Casimir bounds for spins 1 on a tetrahedron with a bridging site beside each edge

All 10 sites have spin s = 1. H = Σ J Sᵢ·Sⱼ over 18 bonds:
J = 1 on 1–2, 1–3, 1–4, 1–5, 1–6, 1–7, 2–3, 2–4, 2–5, 2–8, 2–9, 3–4, 3–6, 3–8, 3–10, 4–7, 4–9, 4–10
Bound E₀, the lowest of its 59,049 energies, by splitting H into solvable pieces.

Bounds are rounded outwards (lower ones down, upper ones up). Gaps, the slack and its shares come from the printed numbers.

If H is a sum of pieces, E₀ is at least the sum of their lowest eigenvalues. S(A) sums the spins on the sites A, so S(A)² = Σ s(s+1) + 2Σ Sᵢ·Sⱼ. Two such spins of sizes a and b, coupled to c (written a ⊗ b → c), have S(A)·S(B) = [c(c+1) − a(a+1) − b(b+1)]/2. Images are under the 24 symmetries generated by (3 4)(6 7)(8 9), (2 3)(5 6)(9 10) and (1 2)(6 8)(7 9).

Minimizing each bond, E₀ ≥ −18×1×(1 + 1) = −36. That would need S₁·S(2…7) = −6×2 = −12, below its minimum −7.

A star is a site with some of its neighbours. A linear program shares the couplings among stars:
  0.5 S₁·S(2…7) ≥ −0.5×1×(6 + 1) = −3.5; likewise S₂·S(1,3,4,5,8,9), S₃·S(1,2,4,6,8,10) and S₄·S(1,2,3,7,9,10)
  0.5 S₁·S(5,6,7) ≥ −0.5×1×(3 + 1) = −2; likewise S₂·S(5,8,9), S₃·S(6,8,10) and S₄·S(7,9,10)
Pairs in several pieces get their full J: 2×0.5 = 1 on 1–2, 1–5 (and pairs equivalent by symmetry). So E₀ ≥ −4×3.5 − 4×2 = −22. No weights do better: ⟨Sᵢ·Sⱼ⟩ = −1 on 1–2, 1–3, 1–4, 2–3, 2–4, 3–4; −4/3 on 1–5, 1–6, 1–7, 2–5, 2–8, 2–9, 3–6, 3–8, 3–10, 4–7, 4–9, 4–10 obeys all such inequalities at this energy. But it makes S(1,2,3,4)² = 8 + 2×(−6×1) = −4, below its minimum 0.

Adding triangles and tetrahedra:
  0.5 S(1,2,5)² ≥ 0; likewise S(1,3,6)², S(1,4,7)², S(2,3,8)², S(2,4,9)² and S(3,4,10)²
Subtract the squares' s(s+1) terms, 9×2 = 18. So E₀ ≥ −18. Bicliques such as S(1,2)·S(3,4,5) gain nothing.

S(A)², S(B)² and S(A)·S(B) commute, so mixed pieces are solvable too, bonded or not:
  0.392 S₁·S(2…7) + 0.063 S(2…7)² is least at 1 ⊗ 3 → 2: 0.392×(−4) + 0.063×12 = −0.812 [4 images]
  −0.036 S(1,5)·S(3,4,8,9,10) + 0.018 S(1,5)² + 0.009 S(3,4,8,9,10)² is least at 2 ⊗ 4 → 6: −0.036×8 + 0.018×6 + 0.009×20 = 0 [12 images]
  −0.072 S₅·S(3,4,6,9) + 0.018 S(3,4,6,9)² is least at 1 ⊗ 2 → 3: −0.072×2 + 0.018×6 = −0.036 [12 images]
  0.258 S₁·S(5,6,7) + 0.043 S(5,6,7)² is least at 1 ⊗ 3 → 2: 0.258×(−4) + 0.043×12 = −0.516 [4 images]
  −0.036 S₅·S(3,6,8) + 0.011 S(3,6,8)² is least at 1 ⊗ 1 → 2: −0.036×1 + 0.011×2 = −0.014 [12 images]
Pairs in several pieces get their full J: 2×0.392 + 2×0.126 + 2×0.036 + 2×0.018 − 4×0.036 = 1 on 1–2; 0.392 + 0.258 + 0.126 + 3×0.036 + 2×0.022 + 4×0.018 = 1 on 1–5; 2×0.126 + 2×0.036 + 2×0.018 − 6×0.036 − 2×0.072 = 0 on 1–8; 0.126 + 0.086 + 0.022 + 3×0.018 − 4×0.036 − 2×0.072 = 0 on 5–6; 4×0.036 − 4×0.036 = 0 on 5–10 (and pairs equivalent by symmetry). Subtract the squares' s(s+1) terms, 4.26×2 = 8.52. So E₀ ≥ −4×0.812 − 12×0.036 − 4×0.516 − 12×0.014 − 8.52 = −14.432.

Any state's mean energy bounds E₀ from above. A collinear state with 2, 3, 4 down frustrates 1–5, 1–6, 1–7, 2–3, 2–4, 3–4 and gives −12×1 + 6×1 = −6. In a coupled state Sᵢ acts as gᵢS(A) (projection theorem), with g = 1 at first. Joining A to B adds the energy K times the product S(A)·S(B), where K = Σ J gᵢgⱼ over the bonds between them:
  Align S(1,9,10) to 3: g = 1/3.
  Align S(2,3,7) to 3: g = 1/3, inner bonds 1×1 = 1.
  Align S(4,5,6) to 3: g = 1/3.
  S(2,3,7) with S₈, 3 ⊗ 1 → 2: product (6 − 12 − 2)/2 = −4, K = 2×1×(1/3) = 2/3, energy −8/3; g scales by (12 − 4)/6 = 4/3 and −1/3.
  S(1,9,10) with S(2,3,7,8), 3 ⊗ 2 → 3: product (12 − 12 − 6)/2 = −3, K = 5×1×(1/3)×(4/9) = 20/27, energy −20/9; g scales by (12 − 3)/12 = 3/4 and 1/4.
  S(1,2,3,7,8,9,10) with S(4,5,6), 3 ⊗ 3 → 0: product (0 − 12 − 12)/2 = −12, K = 5×1×(1/4)×(1/3) + 5×1×(1/9)×(1/3) = 65/108, energy −65/9.
So E₀ ≤ 1 − 8/3 − 20/9 − 65/9 = −100/9, with S = 0.

method | certified E₀ | relative gap to −12.446
18 bonds | ≥ −36.000 | 189%
+ 234 stars | ≥ −22.000 | 77%
+ 11 triangles and tetrahedra | ≥ −18.000 | 45%
+ 21 bicliques | ≥ −18.000 | 45%
44 pieces as above | ≥ −14.432 | 16%
best mixed pieces found (0.1 s) | ≥ −14.424 | 16%
SDP, ⟨O†O⟩ ≥ 0 for O linear in the spins (5 moments, <0.1 s) | ≥ −17.857 | 43%
SDP, O quadratic (69 moments, <0.1 s) | ≥ −13.284 | 6.7%
collinear | ≤ −6.000 | 52%
coupled | ≤ −11.111 | 11%
matrix-product state (71 multiplets kept, S = 2, 2 s) | ≤ −12.446 | 0

Uncertified ⟨Sᵢ·Sⱼ⟩, averaged over images, in the matrix-product state (coupled state in brackets): −0.076 (−0.296) on 1–2, −0.999 (−0.778) on 1–5. The last split's slack, −12.446 + 14.432 = 1.986, divides among its pieces by how far their means in that state (from unrounded correlations) exceed their minima:
piece | mean | minimum | share with images
−0.072 S₅·S(3,4,6,9) + 0.018 S(3,4,6,9)² | 0.005 | −0.036 | 25%
0.392 S₁·S(2…7) + 0.063 S(2…7)² | −0.691 | −0.812 | 24%
−0.036 S(1,5)·S(3,4,8,9,10) + 0.018 S(1,5)² + 0.009 S(3,4,8,9,10)² | 0.039 | 0 | 24%
0.258 S₁·S(5,6,7) + 0.043 S(5,6,7)² | −0.421 | −0.516 | 19%
−0.036 S₅·S(3,6,8) + 0.011 S(3,6,8)² | −0.0004 | −0.014 | 8%